Zero-point energy of ²⁴Mg¹⁴N⁺ from local energies

The ³Σ⁻ state of ²⁴Mg¹⁴N⁺, not rotating and with electron spin ignored, is modelled in cm⁻¹ on the whole line by

H = −8.409 d²/dx² + V, V = 7550y² + 1000y³ + 200y⁴, y = 1 − e⁻ˣ < 1.

Here x = 2.1(r − 2.035) for a bond length r in Å, and the reduced mass 8.8413 u gives the kinetic coefficient K = 8.409. V was fitted to B3LYP/def2-TZVPP energies from 1.77 to 2.58 Å (rms error 6 cm⁻¹ about its unrounded minimum) and made to keep a single well outside that range; the rounded numbers define H.

Enclose the lowest eigenvalue E₀, and test the spectroscopic formulas for ²⁴Mg¹⁴N⁺ against it. All claims are about this model, not about experiment.

Bounds, including any figure marked "at least", are rounded outwards (lower ones down, upper ones up). Slacks and percentages come from the printed numbers.

Expanding, V = 7550(x² − 0.8675x³ + 0.4111x⁴ + …). Perturbation theory then gives levels Y₀₀ + ωₑ(v + ½) − ωₑxₑ(v + ½)², with ωₑ = 2√(8.409·7550) = 503.936305, ωₑxₑ = 6.680805 and Dunham's constant Y₀₀ = −0.087959.

A Morse curve D(y − η)² has levels (2v + 1)√(KD)(1 − η) − K(v + ½)². With D = 6321 and η = −0.0042, V minus that curve is about −0.1115 − 53.1y + 1229y² + 1000y³ + 200y⁴, which is at least −0.68 (lowest at y = 0.021). So

E₀ ≥ √(8.409·6321)·1.0042 − 8.409/4 − 0.68 ≥ 228.7.

For A = d/dx + W(y), H = K A†A + U with U = V − KW² + K(1 − y)dW/dy, so E₀ ≥ min U. A linear W repeats the Morse comparison. A term wy² in W would cancel the 1000y³ at w ≈ 1.99, and keeps U bounded below for |w| < √(200/8.409) = 4.88. Take

W = −0.43373 + 29.938y + 1.982y²,
U ≈ 250.1667 − 0.03349y − 5.726y² + 2.068y³ + 167y⁴.

U has minima 250.1172 at y = −0.134 and 250.1178 at y = 0.128, so E₀ ≥ 250.117. That removes 99.6% of the Morse bound's slack. It is still 0.093 under the best upper bound below, 250.210342. In an uncertified grid solution the discarded K⟨A†A⟩ accounts for 0.00010 cm⁻¹, and the rest is the mean of U above the bound.

From above, take φ = exp(−29.6x − 30e⁻ˣ). Integrating by parts, 60⟨yⁿ⁺¹⟩ = (0.8 − n)⟨yⁿ⟩ + n⟨yⁿ⁻¹⟩, so ⟨y⟩ = 0.01333, ⟨y²⟩ = 0.01662222, ⟨y³⟩ = 0.0001120 and ⟨y⁴⟩ = 0.0008270. The kinetic energy is 8.409·29.6/2, and

E₀ ≤ ⟨H⟩ ≈ 124.4532 + 125.4978 + 0.1120 + 0.1654, at most 250.229.

The local energy Hφ/φ ≈ 250.92 − 50.45y − 18.1y² + 1000y³ + 200y⁴ has variance σ² = 28.314. Also V ≥ 6360(y + 0.012)² − 6, which puts E₁ above 677.1. Temple's inequality, E₀ ≥ ⟨H⟩ − σ²/(E₁ − ⟨H⟩), then lowers ⟨H⟩ by 28.314/(677.1 − 250.229) ≈ 0.0663, to E₀ ≥ 250.162.

Now multiply φ by a polynomial F(y). Any positive ψ gives Barta's bound E₀ ≥ min Hψ/ψ, which is the factorization with W = −ψ′/ψ; a linear program chooses F for it. Temple's bound uses the F of lowest energy (Ritz's). Each slack is the distance below 250.210342, relative to the anharmonic shift |E₀ − ωₑ/2| = 1.76.

degree ≤ | Barta | slack | Temple | slack | Ritz (upper) | time
0 | −12998.4 | 753000% | 250.162 | 2.7% | 250.229 | 200 ms
2 | −4897.9 | 293000% | 250.170 | 2.3% | 250.227 | 400 ms
4 | −443.1 | 39400% | 250.20997 | 0.021% | 250.210413 | 500 ms
6 | 250.152 | 3.3% | 250.210341 | 5.7×10⁻⁵% | 250.210342 | 700 ms
8 | 250.2061 | 0.24% | 250.210341 | 5.7×10⁻⁵% | 250.210342 | 1.0 s

Barta's certificate for degree ≤ 6 is F = 1 + 0.03429y + 0.04873y² − 0.6292y³ − 0.567y⁴ − 0.298y⁵ + 0.412y⁶. Its local energy dips to 328 at y = −3.426, 250.1540 at y = −0.291, 250.1527 at y = −0.047 and 250.1528 at y = 0.168, while φ has an rms width of 0.13 in y. Sturm's theorem shows that neither F nor (H − 250.152)(Fφ)/φ has a root with y ≤ 1.

Barta's bound passes Temple's for φ alone at degree 8. For ²⁴Mg¹⁴N⁺ the best enclosure is 250.210341 ≤ E₀ ≤ 250.210342 cm⁻¹. Hence ωₑ/2 = 251.97 is too high by at least 1.7, ωₑ/2 − ωₑxₑ/4 = 250.2980 is too high by at least 0.087 and ωₑ/2 − ωₑxₑ/4 + Y₀₀ = 250.209992 is too low by at least 0.00034.

Gaps and ratios use the printed bounds unless stated. Intermediate decimals and uncertified values are each rounded from full precision, but the tested formulas use the printed constants. The final lower bound is the table's at degree 6, and the worked certificates are lower rungs.